Ground-state bootstrap of a Kerr oscillator with one- and three-photon driving

A bosonic mode a has, with no cut-off on the number of quanta,
  H = a†²a² − a†a − 2(a† + a) − 0.25(a†³ + a³) − (a†²a + a†a²).
Bound its lowest eigenvalue E₀ on both sides.

Bounds, including derived ones, are rounded outwards (lower ones down, upper ones up). Widths and growth factors come from the printed numbers.

Means are taken in a ground state, averaged over complex conjugation, so they are real. The equation of motion is
  [a, H] = 2a†a² − 0.75a†² − 2a†a − a² − a − 2
For y(m, n) = ⟨a†ᵐaⁿ⟩, stationarity is the recursion
  2(m − n) y(m + 1, n + 1) + 0.75n y(m + 2, n − 1) − (m − 2n) y(m + 1, n) − (2m − n) y(m, n + 1) − 0.75m y(m − 1, n + 2) + (m − n)(m + n − 2) y(m, n) + 0.75n(n − 1) y(m + 1, n − 2) + n(n + 1) y(m, n − 1) − m(m + 1) y(m − 1, n) − 0.75m(m − 1) y(m − 2, n + 1) + 0.25n(n − 2)(n − 1) y(m, n − 3) − 0.25m(m − 2)(m − 1) y(m − 3, n) = 0
Some of its first cases, as ⟨[O, H]⟩ = 0, are
  O = a: 2⟨a†a²⟩ − 1.75⟨a²⟩ − 2⟨a†a⟩ − ⟨a⟩ − 2 = 0
  O = a²: 4⟨a†a³⟩ − 2⟨a³⟩ − 5.5⟨a†a²⟩ − 7.5⟨a⟩ = 0
  O = a†a²: 2⟨a†²a³⟩ + 0.75⟨a⁴⟩ − 1.5⟨a†a³⟩ − 3⟨a†²a²⟩ + ⟨a†a²⟩ + 0.5⟨a²⟩ − 6⟨a†a⟩ = 0
  O = a³: 6⟨a†a⁴⟩ − 3⟨a⁴⟩ − 6⟨a†a³⟩ − 2.25⟨a†²a²⟩ + 3⟨a³⟩ − 12⟨a²⟩ − 4.5⟨a†a⟩ − 1.5 = 0
No operator lowers the ground energy, so ⟨O†[H, O]⟩ ≥ 0:
  O = a: −2⟨a†²a²⟩ + 0.75⟨a³⟩ + 3⟨a†a²⟩ + ⟨a†a⟩ + 2⟨a⟩ ≥ 0
  O = a†: 2⟨a†²a²⟩ − 0.75⟨a³⟩ − 3⟨a†a²⟩ + 3⟨a†a⟩ − 6⟨a⟩ − 1 ≥ 0
  O = a†a: 2.25⟨a³⟩ + ⟨a†a²⟩ + 2⟨a⟩ ≥ 0
  O = a²: −4⟨a†³a³⟩ + 1.5⟨a†a⁴⟩ + 6⟨a†²a³⟩ + 1.5⟨a³⟩ + 6⟨a†a²⟩ ≥ 0
  O = a†²: 4⟨a†³a³⟩ − 1.5⟨a†a⁴⟩ − 6⟨a†²a³⟩ + 24⟨a†²a²⟩ − 4.5⟨a³⟩ − 34⟨a†a²⟩ + 24⟨a†a⟩ − 32⟨a⟩ ≥ 0

By themselves, squares O†O with O above degree 2 add nothing, since their leading terms can't cancel. They count in the rows that impose both ⟨O†O⟩ ≥ 0 and ⟨O†[H, O]⟩ ≥ 0. The table has the least and greatest ⟨H⟩ that the constraints allow, for all O up to a degree, from exactly checked semidefinite duals. The width between them is relative to 0.220, the best upper bound's gain over the best coherent state, whose energy is about −16.926.

constraints | free moments | lower | upper | width | seconds
squares only | 8 | −17.14599 | none | — | 0.01
both, degree 2 | 8 | −17.14594 | −16.995 | 0.69 | 0.02
both, degree 3 | 11 | −17.1457877 | −17.14549 | 0.0014 | 0.04
both, degree 4 | 14 | −17.145779061 | −17.145779030 | 1.4×10⁻⁷ | 0.07

A trial state with 70 oscillator states gives E₀ ≤ −17.145779060. With constraints left out at degree 3, each bound's distance from the opposite end of the best interval, [−17.145779061, −17.145779060], grows by the factor in brackets:

restriction | lower | upper
O above degree 2 only annihilates | −17.14592 (×16) | −17.119 (×93)
O above degree 2 has at most one creation operator | −17.145847 (×7.9) | −17.1413 (×15)
⟨O†[H, O]⟩ ≥ 0 only to degree 2, stationarity kept | −17.145838 (×6.8) | −17.1430 (×9.6)
⟨O†O⟩ only to degree 2 | −17.14594 (×19) | −17.1439 (×6.5)

With ⟨H⟩ at most the trial state's energy, the constraints bound other means, beside uncertified values.

mean of | certified at degree 3 | an optimum with squares only
a†a | [5.33285, 5.33288] | 5.33
a†²a² | [27.06218, 27.06231] | 27.06
a† + a | [4.60399, 4.60402] | 4.60
a†² + a² | [10.31086, 10.31094] | 10.31

The best coherent state, rounded to a = 2.3, gives E₀ ≤ −16.923. The ratio ⟨a†²a²⟩/⟨a†a⟩² is in [0.9515, 0.9516], so the number distribution is narrower than Poisson's. The variance of a + a† is in [0.7795, 0.7800], below the vacuum's 1.